Consistent marginals for the spin-1 XXZ chain with single-ion anisotropy

Each site n ∈ ℤ has a spin Sₙ of length 1 (ħ = 1), and

H = Σₙ [SˣₙSˣₙ₊₁ + SʸₙSʸₙ₊₁ + 3 SᶻₙSᶻₙ₊₁ + 2 (Sᶻₙ)²].

Bound the ground-state energy per site, e, by requiring a cluster's density matrix to look translation invariant.

Gaps and percentages come from the printed, rounded numbers, unless stated otherwise.

On S₁S₂S₃, sharing each term equally among its copies gives

K = (1/2) (Sˣ₁Sˣ₂ + Sʸ₁Sʸ₂ + Sˣ₂Sˣ₃ + Sʸ₂Sʸ₃) + (3/2) (Sᶻ₁Sᶻ₂ + Sᶻ₂Sᶻ₃) + (2/3) [(Sᶻ₁)² + (Sᶻ₂)² + (Sᶻ₃)²],

whose translates add up to H. The sectors of K begin at −1.199 for total Sᶻ = 0 (7 states), −1.30453 for ±1 (6), 1.053 for ±2 (3) and 5 for ±3 (1). The lowest is a root of 36λ⁴ − 84λ³ − 53λ² + 143λ − 14. So e ≥ −1.3046 (bounds are verified and rounded outwards). Averaged over translations, the true state has the same reduced density matrix (marginal) on S₁S₂ and S₂S₃, and minimizing ⟨K⟩ under that condition raises the bound to −1.2872. To see what matters, each row below requires one more operator to have the same mean on all its copies in the cluster. Each was picked for its gain and simplicity, from up to 13 tried at that step. Any last rows that gained almost nothing are left out.

operator | copies' means in the previous optimal density matrix | e ≥ | part of the full gain so far
(Sᶻₙ)² | 0.904, 0.847, 0.904 | −1.2872 | 100%

The multipliers of these conditions add terms that cancel between translates. Rounded, they give the certificate

K′ = 0.5 (Sˣ₁Sˣ₂ + Sʸ₁Sʸ₂) + 0.5 (Sˣ₂Sˣ₃ + Sʸ₂Sʸ₃) + 1.5 Sᶻ₁Sᶻ₂ + 1.5 Sᶻ₂Sᶻ₃ + 0.84 (Sᶻ₁)² + 0.32 (Sᶻ₂)² + 0.84 (Sᶻ₃)².

On |1, 1, −1⟩, |1, 0, 0⟩, |1, −1, 1⟩, |0, 1, 0⟩, |0, 0, 1⟩, |−1, 1, 1⟩ the matrix is [[2, 0.5, 0, 0, 0, 0], [0.5, 0.84, 0.5, 0.5, 0, 0], [0, 0.5, −1, 0, 0.5, 0], [0, 0.5, 0, 0.32, 0.5, 0], [0, 0, 0.5, 0.5, 0.84, 0.5], [0, 0, 0, 0, 0.5, 2]]. The sectors of K′ begin at −1.286 for total Sᶻ = 0, −1.28732 for ±1, 1.310 for ±2 and 5 for ±3. So e ≥ −1.2874. The last row's −1.2872 uses the multipliers before rounding, in a separate certificate.

On S₁…S₅, equal shares give −1.2704, and equal marginals on S₁…S₄ and S₂…S₅ give −1.2223.

operator | copies' means in the previous optimal density matrix | e ≥ | part of the full gain so far | lost if only this row is dropped (from unrounded values)
(Sₙ·Sₙ₊₁)² | 2.71, 2.22, 2.22, 2.71 | −1.2415 | 60% | 0.1%
SᶻₙSᶻₙ₊₂ | 0.814, 0.762, 0.814 | −1.2263 | 92% | 1%
SˣₙSˣₙ₊₁ + SʸₙSʸₙ₊₁ | −0.535, −0.495, −0.495, −0.535 | −1.2242 | 96% | 5%
SᶻₙSᶻₙ₊₁ | −0.831, −0.826, −0.826, −0.831 | −1.22341 | 98% | 1%

Rounded, the multipliers of these conditions give

K″ = 0.15 (Sˣ₁Sˣ₂ + Sʸ₁Sʸ₂) + 0.35 (Sˣ₂Sˣ₃ + Sʸ₂Sʸ₃) + 0.35 (Sˣ₃Sˣ₄ + Sʸ₃Sʸ₄) + 0.15 (Sˣ₄Sˣ₅ + Sʸ₄Sʸ₅) + 0.6 Sᶻ₁Sᶻ₂ + 0.9 Sᶻ₂Sᶻ₃ + 0.9 Sᶻ₃Sᶻ₄ + 0.6 Sᶻ₄Sᶻ₅ + 0.4 (Sᶻ₁)² + 0.4 (Sᶻ₂)² + 0.4 (Sᶻ₃)² + 0.4 (Sᶻ₄)² + 0.4 (Sᶻ₅)² + 0.1 Sᶻ₁Sᶻ₃ − 0.2 Sᶻ₂Sᶻ₄ + 0.1 Sᶻ₃Sᶻ₅.

The multiplier of (Sₙ·Sₙ₊₁)² rounds to zero. The lowest sectors of K″ begin at −1.220 for total Sᶻ = 0, −1.22382 for ±1 and −0.314 for ±2. So e ≥ −1.2239. The last row's −1.22341 uses the multipliers before rounding, and the full −1.2223 uses all the conditions, in separate certificates.

Matrix-product states of bond dimension χ give e ≤ −1.200 (χ = 2), −1.206 (χ = 4) and −1.207 (χ = 8 to 32). The best product state found has −1.000, so the correlation energy is about 0.207. The table's three lower bounds impose no condition, equal means for the terms of H, and equal marginals. The gap from the third to −1.207 is given relative to the correlation energy.

cluster | states | no condition | terms of H | marginals | gap | time
S₁S₂ | 9 | −2 | −2 | −2 | 383% | 0.04 s
S₁S₂S₃ | 27 | −1.3046 | −1.2872 | −1.2872 | 39% | 0.07 s
S₁…S₄ | 81 | −1.349 | −1.283 | −1.283 | 37% | 0.1 s
S₁…S₅ | 243 | −1.2704 | −1.2242 | −1.2223 | 7.4% | 0.3 s

Hence −1.2223 ≤ e ≤ −1.207. The lower bound comes from the marginals on S₁…S₅, by a separate certificate that is not printed. On S₁…S₅, operators outside H close 11% of the gap left at −1.2242.

uncertified mean | optimum on 3 spins | on 5 | trial state
SˣₙSˣₙ₊₁ + SʸₙSʸₙ₊₁ | −0.660 | −0.505 | −0.432
SᶻₙSᶻₙ₊₁ | −0.761 | −0.828 | −0.865
(Sᶻₙ)² | 0.827 | 0.883 | 0.910

The optimum has entropy 1.44 bits on S₁S₂S₃ but 1.69 on S₁S₂, a drop that no translation-invariant state can have. On S₁…S₅ the drop is 0.30 bits.

With coefficient g on O = (Sᶻₙ)², equal marginals within S₁…S₅ and freshly optimized trial states with χ ≤ 16 give:

g | e ≥ | e ≤ | product state | gap | ⟨O⟩ at the optimum | in the trial state
0.5 | −2.6296 | −2.6270 | −2.5000 | 2.0% | 0.965 | 0.968
1 | −2.1499 | −2.1457 | −2.0000 | 2.9% | 0.953 | 0.957
2 | −1.2223 | −1.207 | −1.000 | 7.4% | 0.883 | 0.910
3 | −0.573 | −0.527 | −0.063 | 9.9% | 0.299 | 0.244
4 | −0.376 | −0.360 | 0.000 | 4.4% | 0.133 | 0.117